Temple and Schur bounds for Cu₃Ni₂ as a 5-site fragment of the triangular lattice

Sites 1, 3, 4 are Cu²⁺ (s = 1/2); sites 2, 5 are Ni²⁺ (s = 1). H = Σ J Sᵢ·Sⱼ over 5 bonds (model values, cm⁻¹):
J = 40 on 2–3, 3–4, 4–5
J = 36 on 1–3, 1–4
Bound E(S), the lowest energy of total spin S, and find the ground state's spin.

Bounds are rounded outwards (lower ones down, upper ones up), and the squared elements w and the terms of Schur's sum are rounded up. Errors and differences come from the printed numbers.

With S(…) summing spins, H is H₀ = 40 S(1,5)·S₄ + 40 S₂·S₃ plus V = 36 S₁·S₃ − 4 S₁·S₄ + 40 S₃·S₄. If S(1,5), S(1,4,5) and S(2,3) have spins a, b and c, H₀ has Kambe's levels ε = −20 a(a+1) + 20 b(b+1) + 20 c(c+1) − 70. Piece by piece,
  36 S₃·S(1,4) ≥ −36×(1/2)×(1 + 1) = −36
  −4 S₁·S₄ ≥ −4×(1/2)×(1/2) = −1
  4 S₃·S₄ ≥ −4×(1/2)×(1/2 + 1) = −3
Pairs in several pieces get their full J: 36 + 4 = 40 on 3–4. So V ≥ −36 − 1 − 3 = −40.

By Weyl, a sector's nth level is at least its nth ε − 40; ρ is this bound for n = 2. Its first Kambe state has ⟨H⟩ = η ≥ E, where each bond of V adds J × projection factors × the dot product of the groups it joins. V's squared elements w to other states follow from 6j symbols, and only nonzero ones are listed. Temple gives E ≥ η − Σw/(ρ − η) if η < ρ. The Schur complement gives E ≥ L if L < ρ and Σ w/(ε − 40 − L) ≤ η − L.

S = 3/2, 7 multiplets: (a, b, c) = (3/2, 1, 1/2) at ε = −90, (1/2, 1, 1/2) at −30, (3/2, 1, 3/2) at −30, (1/2, 0, 3/2) at −10, …
  η = −90 + 36×(5/12)×(−1/3)×(1/2) − 4×(1/3)×(−5/4) + 40×(−1/3)×(−1/4)×(1/2) = −535/6, between −89.167 and −89.166, and ρ = −70.
  To (1/2, 1, 1/2) at −30: w = (36 + 12×4)²×1/648 < 10.89
  To (3/2, 1, 3/2) at −30: w = (5×36 − 3×40)²×5/1296 < 13.89
  To (1/2, 0, 3/2) at −10: w = 36²×2/27 = 96
  To (3/2, 2, 1/2) at −10: w = (36 − 3×40)²×5/1728 < 20.42
  To (1/2, 1, 3/2) at 30: w = 36²×5/162 = 40
  To (3/2, 2, 3/2) at 50: w = (36 − 3×40)²×5/432 < 81.67
  Temple: E ≥ −89.167 − 262.87/19.166 ≥ −102.89.
  Schur: L = −94.1 works, as 10.89/24.1 + 13.89/24.1 + 96/44.1 + 20.42/44.1 + 40/84.1 + 81.67/104.1 ≤ 0.452 + 0.577 + 2.177 + 0.464 + 0.476 + 0.785 = 4.931 ≤ 4.933.

S = 1/2, 6 multiplets: (a, b, c) = (3/2, 1, 1/2) at ε = −90, (1/2, 0, 1/2) at −70, (1/2, 1, 1/2) at −30, (3/2, 1, 3/2) at −30, …
  η = −90 + 36×(5/12)×(−1/3)×(−1) − 4×(1/3)×(−5/4) + 40×(−1/3)×(−1/4)×(−1) = −260/3, between −86.667 and −86.666, and ρ = −110.
  To (1/2, 0, 1/2) at −70: w = 36²×1/54 = 24
  To (1/2, 1, 1/2) at −30: w = (36 − 6×4)²×1/162 < 0.8889
  To (3/2, 1, 3/2) at −30: w = (5×36 − 3×40)²×1/648 < 5.556
  To (1/2, 1, 3/2) at 30: w = 36²×1/81 = 16
  To (3/2, 2, 3/2) at 50: w = (36 − 3×40)²×5/216 < 163.4
  Temple fails, as η ≥ ρ.
  Schur: L = −111.06 works, as 24/1.06 + 0.8889/41.06 + 5.556/41.06 + 16/101.06 + 163.4/121.06 ≤ 22.642 + 0.022 + 0.136 + 0.159 + 1.35 = 24.309 ≤ 24.393.

Diagonalization certifies −93.284 ≤ E(3/2) ≤ −93.283. Errors from that upper end, relative to η − E ≈ −89.166 + 93.283 = 4.117, with Schur and Ritz keeping the lowest Kambe states exactly:
  Weyl: ≥ −130 (892%)
  Temple: ≥ −102.89 (233%)
  1 state: ≥ −94.1 (20%), ≤ −89.166 (100%)
  3 states: ≥ −95.19 (46%), ≤ −89.63 (89%)
  5 states: ≥ −94.00 (17%), ≤ −91.63 (40%)
  6 states: ≥ −93.44 (3.8%), ≤ −92.53 (18%)
Schur's bound holds at every size, but need not rise with it.
With the true second level, about −48.58, in place of ρ, Temple's formula would give −89.166 − 262.87/40.586 ≈ −95.64, an error of 57%.

For other spins Weyl gives E(5/2) ≥ −70 from (3/2, 1, 3/2), E(7/2) ≥ 10 from (3/2, 2, 3/2). That leaves S = 1/2 and 3/2 open. With every sector diagonalized, E(3/2) ≤ −93.283 and any other spin has E ≥ −91.869, so 3/2 is lowest, by at least 1.414 cm⁻¹.